Quantum Max Cut on a 3-regular graph with 6 vertices and 9 edges, with weights

On 6 qubits, hᵢⱼ = (1 − SWAPᵢⱼ)/2 projects on a singlet. Bound the top eigenvalue λ of Σ w hᵢⱼ over the 9 edges:
w = 2 on 1–5, 2–6, 3–4
w = 1 on 1–2, 1–3, 2–3, 4–5, 4–6, 5–6

Bounds are rounded outwards (lower ones down, upper ones up). Percentages come from the printed bounds, and the share of λ that the matching achieves is rounded down.

Any state's score bounds λ from below. A maximum cut, {1,4,6} | {2,3,5}, misses 2–3, 4–6, and scores 10/2 as a product state. Singlets on the matching 1–5, 2–6, 3–4 leave 1/4 on the other edges, and score 6 + 6/4 = 7.5.

From above, a star of d edges has Σh ≤ (d+1)/2, so the positive parts of 2⟨h⟩ − 1 form a fractional matching. Its dual, yᵢ + yⱼ ≥ w with y = 3/2 on {4,5,6} and 1/2 on {1,2,3}, gives λ ≤ (12 + 6)/2 = 9.

Squares of Hermitian operators are nonnegative, and expand by h² = h and {hᵢⱼ, hᵢₖ} = (hᵢⱼ + hᵢₖ − hⱼₖ)/2. Images are under the 12 symmetries generated by (2 3)(4 6), (1 2)(5 6) and (1 4)(2 6)(3 5).
  (10 − 3(h₁₂ + h₁₃) − 8h₁₅)² = 100 − 34.5(h₁₂ + h₁₃) − 72h₁₅ − 4.5h₂₃ − 12(h₂₅ + h₃₅), weight 2, 6 images
The weighted sum is ≥ 0, with constant 6×2×100 = 1200. Dropping non-edges, each coefficient of −h should reach 147w:
  1–2, 1–3, 2–3, 4–5, 4–6, 5–6: 2×2×34.5 + 2×4.5 = 147
  1–5, 2–6, 3–4: 2×2×72 = 288, short by 6 each
Since h ≤ 1, λ ≤ (1200 + 18)/147 < 8.2858.

Diagonalization certifies 7.99999 ≤ λ ≤ 8.00001. Measured from the lower end, the stars are 13% off and these squares 3.6%. At level k of a hierarchy, a semidefinite program finds the best sum of squares of degree-k polynomials in Paulis or swaps:
  Pauli level 1 (3 moments): λ ≤ 9.7501, 22% off
  swap level 1 (11 moments): λ ≤ 8.00001, <0.001% off
  Pauli level 2 (11 moments): λ ≤ 8.00001, <0.001% off
  swap level 2 (16 moments): λ ≤ 8.00001, <0.001% off

Total spin 3 scores 0. For each lower total spin S, the top eigenvalue, and its bound from swap level 1 with ⟨hS²⟩ = S(S+1)⟨h⟩ imposed:
  S = 2, irrep [5,1], dimension 6 − 1 = 5: 3.5; bound 3.580
  S = 1, irrep [4,2], dimension 15 − 6 = 9: x/2 ≈ 6.137, where x² − 17x + 58 = 0; bound 6.597
  S = 0, irrep [3,3], dimension 20 − 15 = 5: 8; bound 8.001
Only S = 0 has a bound reaching λ.

By the printed squares alone, the matching achieves 7.5/8.2858 ≥ 90.5% of λ.